Bounds on the spin states of a linear bridge between two t₂g² ions

The cluster has eight orbitals and eight electrons, with model parameters in eV:
- ions A and B: orbitals xz, yz and xy at ε = 1, with xy raised by 0.3; U = 3, J = 0.5
- ligand L: orbitals x and y at ε = −6; U = 3, J = 0.6
Each atom has Σ εᵢnᵢ + U Σ nᵢ↑nᵢ↓, plus Kanamori's (U − 5J/2)nᵢnⱼ − 2J Sᵢ·Sⱼ + J(c†ᵢ↑c†ᵢ↓cⱼ↓cⱼ↑ + h.c.) for each pair of its orbitals. The hopping −t Σσ (c†ᵢσ cⱼσ + h.c.) has t = 0.5 for A(xz)–L(x), A(yz)–L(y), B(xz)–L(x) and B(yz)–L(y).

E(S) is this finite model's lowest energy with total spin S, measured from −5 eV, the rounded minimum without hopping. Which spin is lowest, and how much of the Hilbert space does a proof need?

Bounds are rounded outwards (lower ones down, upper ones up, after a tiny safety margin that can shift even round values). Unless stated otherwise, differences and percentages come from the printed numbers, and those marked ≤ are rounded up.

Write n(s) for an atom with n electrons and spin s. The atomic multiplets used below are
- A and B: 1(1/2) at 1; 2(1) at 3.5; 2(0) at 4.5; 3(1/2) at 9.217 and 10.383; 4(0) at 16.654 and 17.1
- L: 2(1) at −10.8; 2(0) at −9.6; 3(1/2) at −12; 4(0) at −12

Sort the states of spin S into classes by the multiplet on each atom, merging classes that differ by a symmetry of the bond pattern. If a state's parts have lengths xₖ, then ⟨H⟩ ≥ Σ fₖxₖ² − 2Σ τₖₗxₖxₗ, where fₖ is class k's atomic energy and τₖₗ, for l < k, is the norm of the hopping between two classes. So this comparison matrix's lowest eigenvalue bounds E(S) from below. H also conserves the parity of the electron count in each of {A(xz), L(x), B(xz)}, {A(yz), L(y), B(yz)}, A(xy) and B(xy), so each parity sector can have its own matrix, and E(S) is at least the least of their bounds. Numerically a lowest state lies in (even, even, even, even) for S = 0, 1 and 2. There the matrix has 90 classes for S = 0, 67 classes for S = 1 and 20 classes for S = 2, of which the table lists the main ones.

class | A L B | f | τ to earlier rows, S = 0 | τ to earlier rows, S = 1 | τ to earlier rows, S = 2 | x² at the bound, S = 0 | true weight
1 | 2(1) 4(0) 2(1) | 0 | – | – | – | 0.971 | 0.971
2 | 2(1) 4(0) 2(0) | 1 | no such state | – | no such state | – | –
3 | 3(1/2) 4(0) 1(1/2) | 3.217 | – | – | no such state | 0.0009 | 0.0008
4 | 3(1/2) 4(0) 1(1/2) | 4.383 | – | – | no such state | 0.0001 | 0.0001
5 | 3(1/2) 3(1/2) 2(1) | 5.717 | 0.870 to 1, 0.612 to 3 | 0.870 to 1, 0.615 to 2, 0.612 to 3 | 0.870 to 1 | 0.023 | 0.023
6 | 3(1/2) 3(1/2) 2(0) | 6.717 | 0.500 to 3 | 0.615 to 2, 0.500 to 3 | no such state | 0.00002 | 0.00001
7 | 3(1/2) 3(1/2) 2(1) | 6.883 | 0.493 to 1, 0.612 to 4 | 0.493 to 1, 0.348 to 2, 0.612 to 4 | 0.493 to 1 | 0.005 | 0.005
8 | 3(1/2) 3(1/2) 2(0) | 7.883 | 0.500 to 4 | 0.348 to 2, 0.500 to 4 | no such state | <10⁻⁵ | <10⁻⁵
9 | 3(1/2) 2(1) 3(1/2) | 12.634 | 0.308 to 5, 0.754 to 6 | 0.533 to 5, 0.615 to 6 | 0.615 to 5 | 0.00002 | 0.00002
10 | 3(1/2) 2(0) 3(1/2) | 13.834 | 0.754 to 5, 0.615 to 6 | 0.754 to 5, 0.615 to 6 | no such state | 0.00007 | 0.00007
11 | 4(0) 2(1) 2(1) | 14.354 | 0.661 to 5, 0.122 to 7 | 0.661 to 5, 0.122 to 7 | 0.661 to 5, 0.122 to 7 | 0.00006 | 0.00006
12 | 3(1/2) 2(0) 3(1/2) | 15 | 0.302 to 5, 0.246 to 6, 0.533 to 7, 0.435 to 8 | 0.302 to 5, 0.246 to 6, 0.533 to 7, 0.435 to 8 | no such state | 0.00003 | 0.00003
13 | 4(0) 2(0) 2(1) | 15.554 | no such state | 0.661 to 5, 0.122 to 7 | no such state | – | –
14 | 4(0) 2(0) 2(1) | 16 | no such state | 0.348 to 5, 0.615 to 7 | no such state | – | –
the rest | … | … | … | … | … | 0.0002 | 0.00008

With their entries unrounded, the whole matrices' lowest eigenvalues are at least −0.17060, −0.18794 and −0.16600. Next, keep all states below a cut in f. Alone they give an upper bound. Keeping their coupling to the rest, whose own block is replaced by floors from its comparison matrix, gives a lower bound. For S = 0 the cuts keep 9, 34, 125, 416 and 850 of 1764 states. The last row is a verified diagonalization, and the others took 58 s in all.

method | E(0) | E(1) | E(2)
classes by charge alone | ≥ −0.4776 | ≥ −0.4417 | ≥ −0.3812
classes by multiplet | ≥ −0.1714 | ≥ −0.2123 | ≥ −0.1667
classes by multiplet and parity | ≥ −0.1706 | ≥ −0.1880 | ≥ −0.1660
cut at 1 eV | [−0.171, 0.001] | [−0.188, 0.001] | [−0.166, 0.001]
cut at 3 eV | [−0.171, 0.001] | [−0.188, 0.001] | [−0.166, 0.001]
cut at 6 eV | [−0.1703, −0.1319] | [−0.1800, −0.1311] | [−0.1657, −0.1295]
cut at 10 eV | [−0.1697, −0.1660] | [−0.1695, −0.1651] | [−0.1652, −0.1632]
cut at 16 eV | [−0.1695, −0.1690] | [−0.1681, −0.1676] | [−0.1652, −0.1649]
all states | [−0.16948, −0.16947] | [−0.16802, −0.16801] | [−0.16512, −0.16511]

For S = 0 the multiplet bound in the sector shown misses the last row's upper end by 0.00113 eV, or 0.67% of |E(0)|, which measures the gain from hopping. Making the true state's couplings between classes all negative accounts for 34% of the unrounded slack; that part is interference around loops of classes. The ground state is a singlet, as the same diagonalization puts the spins not shown at or above 4.238 eV, and the triplet is 1.45 to 1.47 meV higher. Given its upper bound, the rows down to the cut at 16 eV already exclude the other spins shown. Comparing the bounds by multiplet and parity with each other would wrongly favour S = 1. Successive intervals from S = 0 are in the ratio 1 : 1.99, where a Heisenberg coupling gives 1 : 2 and pure double exchange gives equal ones.

With every hopping scaled, the bound by multiplet and parity and a Lanczos vector give these brackets.

factor | E(0) | E(1) | E(2) | width/|E(0)|
0.25 | [−0.01050, −0.01048] | [−0.01056, −0.01048] | [−0.01048, −0.01047] | ≤0.20%
0.5 | [−0.04211, −0.04204] | [−0.0432, −0.0419] | [−0.04183, −0.04176] | 0.17%
1.5 | [−0.3938, −0.3859] | [−0.512, −0.378] | [−0.3689, −0.3646] | 2.0%
2 | [−0.747, −0.697] | [−1.457, −0.674] | [−0.976, −0.668] | 7.2%